Landau levels with both Rashba and Dresselhaus coupling

An electron in the continuum plane has H = ½π² + 0.6(σ_xπ_y − σ_yπ_x) + 0.8(σ_xπ_x − σ_yπ_y) − 0.25σ_z, with π = p + ½(−y, x) for a field B = 1, Pauli matrices σ and ħ = m = e = 1. With n the Landau index, the parity (−1)ⁿσ_z is conserved. Enclose E, the second Landau level of parity +1.

Bounds, including intermediate ones, are rounded outwards (lower ones down, upper ones up). Relative gaps and percentages come from the printed numbers.

The state (n, σ_z) has energy (n + ½) − 0.25σ_z. The Rashba term joins (n, ↑) to (n + 1, ↓), with the squared element 2·1·0.6²(n + 1) = 0.72(n + 1). The Dresselhaus term joins (n, ↓) to (n + 1, ↑), with 1.28(n + 1). The sector is a chain with energies aᵢ and bonds bᵢ from i to i + 1:
i | n, spin | aᵢ | bᵢ²
0 | 0, ↑ | 0.25 | 0.72
1 | 1, ↓ | 1.75 | 2.56
2 | 2, ↑ | 2.25 | 2.16
3 | 3, ↓ | 3.75 | 5.12
4 | 4, ↑ | 4.25 | 3.6
5 | 5, ↓ | 5.75 | 7.68
6 | 6, ↑ | 6.25 | 5.04
7 | 7, ↓ | 7.75 | 10.24
8 | 8, ↑ | 8.25 | 6.48
9 | 9, ↓ | 9.75 | 12.8
10 | 10, ↑ | 10.25 | 7.92
11 | 11, ↓ | 11.75 | 15.36
12 | 12, ↑ | 12.25 | 9.36
13 | 13, ↓ | 13.75 | 17.92

Cutting the chain gives upper bounds. For lower bounds, Cauchy–Schwarz trades each bond b of the tail for shifts −w and −b²/w of its two sites. If the tail then stays above ε, there are at most as many levels below ε as negative pivots dᵢ = aᵢ − ε − bᵢ²/dᵢ₊₁.

Keep 6 sites, with w alternating between 1.6 and 0.88 from b₅ on. Site 6 becomes 6.25 − 0.88 − 7.68/1.6 ≥ 0.570, and site 7 becomes 7.75 − 1.6 − 5.04/0.88 ≥ 0.422. Every two sites these rise by 0.40 and 0.36. At ε = 0.413:
  d₅ = 5.337 − 1.6 ≈ 3.737
  d₄ = 3.837 − 3.6/3.737 ≈ 2.8737
  d₃ = 3.337 − 5.12/2.8737 ≈ 1.5553
  d₂ = 1.837 − 2.16/1.5553 ≈ 0.4482
  d₁ = 1.337 − 2.56/0.4482 ≈ −4.375
  d₀ = −0.163 + 0.72/4.375 ≈ 0.0016
With one negative pivot, E ≥ 0.413. The plain cut at ε = 0.445 has
  d₅ = 5.305
  d₄ = 3.805 − 3.6/5.305 ≈ 3.1264
  d₃ = 3.305 − 5.12/3.1264 ≈ 1.66733
  d₂ = 1.805 − 2.16/1.66733 ≈ 0.50952
  d₁ = 1.305 − 2.56/0.50952 ≈ −3.719
  d₀ = −0.195 + 0.72/3.719 ≈ −0.0014
With two negative pivots, E ≤ 0.445.

Keep 12 sites, with w alternating between 1.4 and 0.79 from b₁₁ on. Site 12 becomes 12.25 − 0.79 − 15.36/1.4 ≥ 0.48857142, and site 13 becomes 13.75 − 1.4 − 9.36/0.79 ≥ 0.50189873. Every two sites these rise by 0.17 and 0.18. At ε = 0.41536899:
  d₁₁ = 11.33463101 − 1.4 ≈ 9.934631
  d₁₀ = 9.83463101 − 7.92/9.934631 ≈ 9.0374197
  d₉ = 9.33463101 − 12.8/9.0374197 ≈ 7.91829754
  d₈ = 7.83463101 − 6.48/7.91829754 ≈ 7.01627328
  d₇ = 7.33463101 − 10.24/7.01627328 ≈ 5.875166763
  d₆ = 5.83463101 − 5.04/5.875166763 ≈ 4.9767830198
  d₅ = 5.33463101 − 7.68/4.9767830198 ≈ 3.7914654813
  d₄ = 3.83463101 − 3.6/3.7914654813 ≈ 2.8851300801
  d₃ = 3.33463101 − 5.12/2.8851300801 ≈ 1.5600143176
  d₂ = 1.83463101 − 2.16/1.5600143176 ≈ 0.4500283332
  d₁ = 1.33463101 − 2.56/0.4500283332 ≈ −4.353899714
  d₀ = −0.16536899 + 0.72/4.353899714 ≈ 0.00000000040
With one negative pivot, E ≥ 0.41536899. The plain cut at ε = 0.41536942 has
  d₁₁ = 11.33463058
  d₁₀ = 9.83463058 − 7.92/11.3346306 ≈ 9.13588703
  d₉ = 9.33463058 − 12.8/9.13588703 ≈ 7.93356247
  d₈ = 7.83463058 − 6.48/7.93356247 ≈ 7.017847448
  d₇ = 7.33463058 − 10.24/7.017847448 ≈ 5.875493704
  d₆ = 5.83463058 − 5.04/5.875493704 ≈ 4.9768303246
  d₅ = 5.33463058 − 7.68/4.9768303246 ≈ 3.7914797191
  d₄ = 3.83463058 − 3.6/3.7914797191 ≈ 2.88513321572
  d₃ = 3.33463058 − 5.12/2.88513321572 ≈ 1.56001581625
  d₂ = 1.83463058 − 2.16/1.56001581625 ≈ 0.4500292333
  d₁ = 1.33463058 − 2.56/0.4500292333 ≈ −4.35388877
  d₀ = −0.16536942 + 0.72/4.35388877 ≈ −0.000000014
With two negative pivots, E ≤ 0.41536942.

In exact arithmetic, with gaps relative to the cyclotron energy 1:
sites | first w | lower | upper | relative gap | seconds
2 | 2.1 | −0.2 | 2.2 | 2.4 | 0.03
3 | 1.8 | 0.22 | 0.92 | 0.70 | 0.03
4 | 1.9 | 0.38 | 0.66 | 0.28 | 0.03
5 | 0.99 | 0.410 | 0.496 | 0.086 | 0.03
6 | 1.6 | 0.413 | 0.445 | 0.032 | 0.04
8 | 1.5 | 0.4153 | 0.4169 | 0.0016 | 0.04
10 | 1.5 | 0.415366 | 0.415402 | 3.6e-5 | 0.04
12 | 1.4 | 0.41536899 | 0.41536942 | 4.3e-7 | 0.04
15 | 0.78 | 0.41536899374 | 0.41536899397 | 2.3e-10 | 0.04

The eigenstate's weights on sites 0 to 11 are about 0.4355, 0.0165, 0.2091, 0.1856, 0.1141, 0.0286, 0.0089, 0.0013, 2.7e-4, 2.8e-5, 4.4e-6 and 3.5e-7 (uncertified). They give ⟨σ_z⟩ ≈ 0.536. Second-order perturbation theory from site 1 gives 1.75 + 0.72/1.5 − 2.56/0.5 ≈ −2.890, which is below the best lower bound by 331% of 1.

The first three levels of each parity:
parity | level | lower | upper
+1 | 1 | −0.49181 | −0.49180
+1 | 2 | 0.41536 | 0.41537
+1 | 3 | 1.36316 | 1.36317
−1 | 1 | −0.50040 | −0.50039
−1 | 2 | 0.54523 | 0.54524
−1 | 3 | 1.65105 | 1.65106
The ground level has parity −1, and the first gap lies between 0.00858 and 0.00860, against 0.5 without spin–orbit coupling.